Branching on symmetry in a 2-RDM bound: 6 electrons in 6 orbitals of the molecule CB=CO with its B–C3 bond stretched to 2.25 Å

The molecule C₂H₅BO (SMILES CB=CO, with its heavy atoms numbered from the left), with its B–C3 bond stretched from 1.39 to 2.25 Å. Its heavy atoms lie in the xy plane. We keep 6 electrons in 6 atom-centred combinations of RHF/6-31G orbitals, and freeze the other 24. They are 1 = pz(O), 2 = sp(B→C3), 3 = sp(C3→B), 4 = pz(B), 5 = pz(C3), 6 = p(B).

H = Σ h_pq E_pq + ½ Σ (pq|rs)(E_pq E_rs − δ_qr E_ps), where E_pq = a_p†a_q + b_p†b_q, and a and b annihilate up and down electrons. Our bounds are for this finite model, defined by these rounded integrals, with h_pq = h_qp, (pq|rs) = (qp|rs) = (rs|pq) and all others zero. All energies are in millihartree.
h11 = −2227, h22 = −1822, h33 = −2244, h44 = −1437, h55 = −2017, h66 = −1430, h14 = 1, h15 = −106, h23 = −134, h26 = 6, h36 = 1, h45 = −20
(11|11) = 790, (11|22) = 188, (11|33) = 318, (11|44) = 155, (11|55) = 318, (11|66) = 152, (22|22) = 572, (22|33) = 346, (22|44) = 448, (22|55) = 281, (22|66) = 458, (33|33) = 700, (33|44) = 261, (33|55) = 544, (33|66) = 257, (44|44) = 459, (44|55) = 227, (44|66) = 422, (55|55) = 567, (55|66) = 220, (66|66) = 485
(12|12) = 1, (13|13) = 2, (15|15) = 3, (23|23) = 8, (24|24) = 66, (25|25) = 2, (26|26) = 67, (34|34) = 1, (35|35) = 55, (36|36) = 1, (45|45) = 4, (46|46) = 24
(11|14) = 4, (11|15) = −5, (11|23) = −15, (11|26) = −5, (11|36) = −2, (11|45) = −5, (22|14) = 4, (22|15) = −3, (22|23) = 1, (22|26) = −1, (22|45) = −7, (33|15) = −2, (33|23) = −11, (33|26) = 1, (33|36) = −1, (33|45) = −10, (44|14) = 4, (44|15) = −3, (44|23) = −3, (44|26) = 1, (44|45) = −10, (55|15) = 2, (55|23) = −12, (55|26) = 4, (55|36) = 1, (55|45) = −13, (66|14) = 4, (66|15) = −3, (66|23) = −4, (66|26) = 3, (66|45) = −11
(12|13) = −1, (13|24) = −1, (13|35) = −3, (14|45) = −1, (15|26) = −1, (23|45) = 4, (24|25) = 3, (24|34) = 3, (24|35) = 12, (24|46) = 1, (25|34) = 1, (25|35) = 3, (26|36) = 2, (34|35) = 1, (46|56) = −1

We want a narrow window on the energy E of the lowest singlet. Does symmetry help more than further positivity conditions? The variational 2-RDM (two-electron reduced density matrix) lower bound, or bootstrap, is a semidefinite program. Its unknowns are the one- and two-body moments (expectation values), and it minimizes ⟨H⟩ under conditions that the true state meets. The moments that it finds, the minimizer, need not be those of any state. They can be taken real, and averaged over spin rotations and the changes of orbitals' signs that leave H unchanged. We start with the sum rules ⟨N⟩ = 6, ⟨E_pq N⟩ = 6⟨E_pq⟩ and ⟨S²⟩ = 0, and with ⟨O†O⟩ ≥ 0 for every O that removes two electrons (the P condition), adds two (Q) or moves one (G). Our plan from the start is to branch on a symmetry. In the first step we compare that with some cheap conditions, and then we set a target for the gap. At each later step we try further conditions, going on to larger ones, up to a limit, if none gains much. We shortlist them by their results, and from that list keep the cheapest that meets the target, or else the cheapest that gains at least half as much as the best.

For orbital 1, say, α1 = a1†a1, β1 = b1†b1, α1′ = 1 − α1, n1 = E11, q1 = n1 − 1, S1 is its spin, and s1 and d1 project on single and double occupation. A configuration lists the number of electrons in each orbital. The upper bound comes from a trial state, here the lowest singlet eigenvector, at −7534.969. Its main configurations, with their weights rounded down, are 211110 52.1%, 202110 12.3%, 220110 10.3%, 211020 6.7%, 220020 4.8%, 111120 4.3%. Numbers are computed in floating point unless they are called proved. Proved bounds are rounded outwards. Unproved energies and gains can be off by 1 in their last digit, as we round them so that they add up. Working uses the printed numbers, an expectation value given without working uses the unrounded moments, and a 0 may be a small number rounded.

Step 1. P, Q and G give −7541.324, which leaves a gap of 6.355. We show a few of the moments, rounded, in units of 10⁻⁴. We mostly pick ones that differ a lot from the trial state's, or that a test below depends on.
moment | meaning | trial state | minimizer
d6 | p(B) doubly occupied | 13 | 58
n6 | electrons in p(B) | 25 | 283
q4n6 | excess electrons in pz(B) times electrons in p(B) | −10 | −280
S2·S5 | spin correlation of sp(B→C3) and pz(C3) | −1064 | −896
S5·S6 | spin correlation of pz(C3) and p(B) | 0 | −178
E42² | a pair from sp(B→C3) to pz(B) | −247 | −365
E62² | a pair from sp(B→C3) to p(B) | −282 | −620
Against the trial state, the minimizer changes the terms of H that move no electrons by −4.49. Among the others, it saves most on moving a pair from sp(B→C3) to p(B) (−2.27), then a pair from sp(B→C3) to pz(B) (−0.78).

To find the numbered tests, we scan thousands of simple inequalities at the minimizer, and pick a few that it breaks, favouring short ones with a large estimated gain.

(1) W = S5·S6 − S2·S6 vanishes unless p(B) has an unpaired electron. If only orbital 5 has one too, W ≥ −¾, and if only 2 has, W ≥ −¼. If both have, W is 0 in the quartet and ±½√3 in the doublets. So, rounding down, W ≥ −⅞ s6.
⟨⅞ s6 + S5·S6 − S2·S6⟩ = ⅞(167) + (−178) − 50 ≈ −82, which is impossible. The trial state gives 0.2.

Erdahl's T1 condition is ⟨O†O + OO†⟩ ≥ 0 for any sum O of products of three annihilators. The three-body terms cancel. T2 is like T1, but for products of a creator followed by two annihilators. Braces limit O to some orbitals. Three sets in braces give the orbitals for each of O's three factors. Doublet or quartet limits O to that spin. We can ask that a few orbitals have a positive reduced density matrix, with only the electron numbers and spins that the other orbitals can complete. Its higher moments are new unknowns, shared with any other condition on those orbitals.
A condition's cost is its number of Lagrange multipliers: one for an equation or inequality, and r(r + 1)/2 for each spin block with r rows, which makes 2034 for P, Q and G. Its least eigenvalue is that of its matrix at the current minimizer, in the moments' units, with a row for each distinct product of operators. Its gain is the rise in the bound when we add it and solve again. A density matrix has a row for each allowed state. Higher moments are chosen to make the least eigenvalue as large as possible, even where kept conditions share them.
To search for good orbitals for a type of condition, we estimate the gains of many choices, solve with up to three of the most promising, and list the best. Other candidates may just take the orbitals of a numbered test. In all we solve with 10 conditions, and list 5.
condition | cost | least eigenvalue | gain
(1) alone | 1 | – | 0.307
density matrix of {5,6} | 15 | −8.8 | 0.170
(1) for every choice of orbitals | 120 | – | 0.307
quartet T2 on {1,2,3,4,5}†{2,5}{3,5} | 120 | −63 | 1.137
T1 on {2,3,4,5} | 220 | −70 | 1.007

Now consider symmetry. Every term of H changes the number of electrons in {1,4,5} by an even amount, so an eigenstate can be taken to have a definite parity there, which is that of the number of singly occupied orbitals.
{1,4,5} is even in the trial state, which requires four inequalities. The minimizer does worst on s1 − s4 + s5 ≥ 0, with ⟨s1 − s4 + s5⟩ = 774 − 7922 + 7615 = 467, which passes this test.

We can add the density matrix of such a set with both parities, or branch: solve once with only its even states and once with only its odd ones, and take the lower of the two bounds.
orbitals | both parities | even | odd | gain
{1,4,5} | −7541.267 | −7540.276 | −7510.723 | 1.048
As planned, we branch on {1,4,5}, which gains less than the best of the conditions above, even though we put a low cap on their cost. The density matrix with both parities already gives 0.057 of that gain. Adding all of T1 instead would gain 3.685 at a cost of 2695. The odd branch is already above the trial state, so only the even one needs more work, and its gap is 5.307. We set a target of 1.5. From now on, a density matrix keeps only the states that can occur in that branch.

Step 2.
moment | meaning | trial state | minimizer
d6 | p(B) doubly occupied | 13 | 38
S2·S4 | spin correlation of sp(B→C3) and pz(B) | 886 | 758
S2·S5 | spin correlation of sp(B→C3) and pz(C3) | −1064 | −874
S3·S4 | spin correlation of sp(C3→B) and pz(B) | −1140 | −934
E62² | a pair from sp(B→C3) to p(B) | −282 | −498

The negative eigenvalues of the whole T1 matrix, over spin orbitals, add up to −917 in those units, with most weight on products of the orbitals 255 (9%), 344 (9%), 223 (9%) and 233 (8%). Those of T2 add up to −5660, led by 4†25 (6%), 5†34 (5%), 4†23 (4%) and 2†34 (3%).

(2) This tests the amplitude for moving a pair from sp(B→C3) to sp(C3→B) with the T2 operators u = b4†a2a3, v = b2†a3a4 and w = b3†a2a4, writing (u,v) for ⟨u†v + vu†⟩.
(u,u) = ⟨α2α3β4′ + α2′α3′β4⟩ = ⟨β4 + α2α3 − α2β4 − α3β4⟩ = 4667 + 62 − 1895 − 2830 = 4
(v,v) = ⟨β2′α3α4 + β2α3′α4′⟩ = ⟨β2 − β2α3 − β2α4 + α3α4⟩ = 5022 − 3295 − 1895 + 2207 = 2039
(w,w) = ⟨α2β3′α4 + α2′β3α4′⟩ = ⟨β3 − α2β3 + α2α4 − β3α4⟩ = 4965 − 3295 + 2400 − 2830 = 1240
(u,v) = ⟨a4†b4†b2a2⟩ = −197
(u,w) = ⟨−a4†b4†b3a3⟩ = 6
(v,w) = ⟨−a3†b3†b2a2⟩ = −1418
For O = 3u + v + w, (O,O) = 9(4) + 2039 + 1240 + 6(−197) + 6(6) + 2(−1418) = −667, which is impossible. The trial state gives 121.

(3) The spin of sp(B→C3) can couple to p(B) only while that holds one electron, and S2·S6 is −¾ in a singlet and ¼ in a triplet. So S2·S6 ≤ ¼ s6.
⟨¼ s6 − S2·S6⟩ = ¼(19) − 11 = −6.25, which is impossible. The trial state gives 0.1.

We solve with 9 conditions, and list 7.
condition | cost | least eigenvalue | gain
density matrix of {2,6} | 15 | −3.1 | 0.077
(3) for every choice of orbitals | 30 | – | 0.064
quartet T2 on {2,3,4} | 45 | −62 | 0.585
density matrix of {2,3,4} | 104 | −6.6 | 1.229
quartet T2 on {1,2,3,4,5}†{2,5}{3,5} | 120 | −41 | 0.486
quartet T1 | 210 | −3.9 | 0.038
T1 on {2,3,4,5} | 220 | −80 | 1.120
We keep the density matrix of {2,3,4}, and the gap falls to 4.078.

Step 3.
moment | meaning | trial state | minimizer
q3q4 | excess electrons in sp(C3→B) times excess electrons in pz(B) | 620 | 813
S2·S4 | spin correlation of sp(B→C3) and pz(B) | 886 | 762
S2·S5 | spin correlation of sp(B→C3) and pz(C3) | −1064 | −901
S3·S4 | spin correlation of sp(C3→B) and pz(B) | −1140 | −949
E62² | a pair from sp(B→C3) to p(B) | −282 | −513

The negative eigenvalues of T1 add up to −687, led by 344 (14%), 255 (13%), 233 (7%) and 223 (6%). Those of T2 add up to −4578, led by 4†25 (8%), 5†34 (7%), 2†34 (4%) and 3†25 (3%).

(4) This tests the amplitude for moving two electrons from sp(B→C3) and sp(C3→B) to pz(B) and pz(C3) with the T2 operators u = b4†a2a3, v = b3†a3a5, w = b2†a3a4 and x = b3†a1a2.
(u,u) = ⟨α2α3β4′ + α2′α3′β4⟩ = ⟨β4 + α2α3 − α2β4 − α3β4⟩ = 30
(v,v) = ⟨α3β3′α5 + α3′β3α5′⟩ = ⟨β3 − α3β3 + α3α5 − β3α5⟩ = 3776
(w,w) = ⟨β2′α3α4 + β2α3′α4′⟩ = ⟨β2 − β2α3 − β2α4 + α3α4⟩ = 2096
(x,x) = ⟨α1α2β3′ + α1′α2′β3⟩ = ⟨α2 − α1′α2 + α1′β3 − α2β3⟩ = 1795
(u,v) = ⟨a5†b4†b3a2⟩ = 346
(u,w) = ⟨a4†b4†b2a2⟩ = −151
(u,x) = ⟨a3†b3†b4a1⟩ = 2
(v,w) = ⟨−a5†b2†b3a4⟩ = −2402
(v,x) = ⟨a3†a5†a2a1⟩ = −535
(w,x) = 0
For O = 16u − 3v − 2w − x, (O,O) = 256(30) + 9(3776) + 4(2096) + 1795 − 96(346) − 64(−151) − 32(2) + 12(−2402) + 6(−535) + 4(0) = −3807, which is impossible. The trial state gives 2995. Mixing in 3807/6802 ≈ 56% of the trial state would repair it, so alone it can close at most that much of the gap.

T2′ extends T2 by letting each of its two squares add its own single annihilators, on any of the same orbitals, to O.
We solve with 23 conditions, and list 11.
condition | cost | least eigenvalue | gain
(4) alone | 1 | – | 0.080
(4) with any coefficients | 10 | −15 | 0.088
quartet T1 on {1,2,3,4,5} | 55 | −2.5 | 0.009
density matrix of {2,3,6} | 56 | −5.4 | 0.220
quartet T1 | 210 | −2.8 | 0.012
quartet T2 on {1,3,4,5}†{4,5}{2,3,5} | 210 | −72 | 0.649
T1 on {2,3,4,5} | 220 | −59 | 0.496
T2′ on {4,5}†{2,3}{4,5} | 336 | −37 | 0.284
T2′ on {2,3,5} | 606 | −21 | 0.040
quartet T2 on {1,3,4,5}†{1,3,4,5}{2,3,4,5} | 820 | −91 | 1.629
T1 on {1,2,3,4,5} | 875 | −82 | 1.415
We keep quartet T2 on {1,3,4,5}†{1,3,4,5}{2,3,4,5}, and the gap falls to 2.449.

Step 4.
moment | meaning | trial state | minimizer
n6 | electrons in p(B) | 25 | 93
q4n6 | excess electrons in pz(B) times electrons in p(B) | −10 | −76
S3·S4 | spin correlation of sp(C3→B) and pz(B) | −1140 | −1080
E51 | an electron from pz(O) to pz(C3) | 2542 | 2562
E62² | a pair from sp(B→C3) to p(B) | −282 | −462
Against the trial state, the minimizer changes the terms of H that move no electrons by −0.83. Among the others, it saves most on moving a pair from sp(B→C3) to p(B) (−1.20), then an electron from pz(O) to pz(C3) (−0.46), then a pair from sp(C3→B) to pz(C3) (−0.43).

The negative eigenvalues of T1 add up to −357, led by 223 (14%), 455 (8%), 233 (7%) and 334 (6%). Those of T2 add up to −2124, led by 5†23 (6%), 2†45 (4%), 3†25 (3%) and 2†35 (3%).

A triangle inequality says that the probabilities of an occupation pattern on three spin orbitals and of its opposite have a nonnegative sum.
We solve with 11 conditions, and list 6.
condition | cost | least eigenvalue | gain
density matrix of {2,3,4,6} | 245 | −2.5 | 1.195
T2′ on {2,3,5}†{2,3}{2,5} | 423 | −18 | 0.047
all triangle inequalities | 440 | 3.0 | 0.000
T1 on {2,3}{2,4,5,6}{2,4,5,6} | 451 | −26 | 0.212
T1 on {1,2,3,4,5} | 875 | −32 | 0.290
quartet T2 on {1,2,3,4,5}†{2,4,5,6}{3,4,5,6} | 1275 | −36 | 0.225
We keep the density matrix of {2,3,4,6}, and the gap falls to 1.254.

That meets the target. Without branching, the same additions and the density matrix of {1,4,5} with both parities would leave 1.707. For comparison, the even branch would leave 2.119 with all of T1 at a cost of 2695, or 0.618 with all of T2′ at a cost of 30201.

For the conditions that we kept, the Lagrange multipliers write H as a constant plus terms with nonnegative expectation values (a sum-of-squares certificate, too long to print). Rounding them and the trial state, checking in exact arithmetic and rounding the result outwards proves that the odd branch is at least −7510.724, and that −7536.224 ≤ E ≤ −7534.969.
Evaluating the certificate in the trial state shows where the remaining gap is, rounded so as to add up: 0.149 in P, 0.148 in Q, 0.516 in G, 0.177 in the density matrix of {1,4,5}, 0.032 in the density matrix of {2,3,4}, 0.115 in quartet T2 on {1,3,4,5}†{1,3,4,5}{2,3,4,5} and 0.117 in the density matrix of {2,3,4,6}.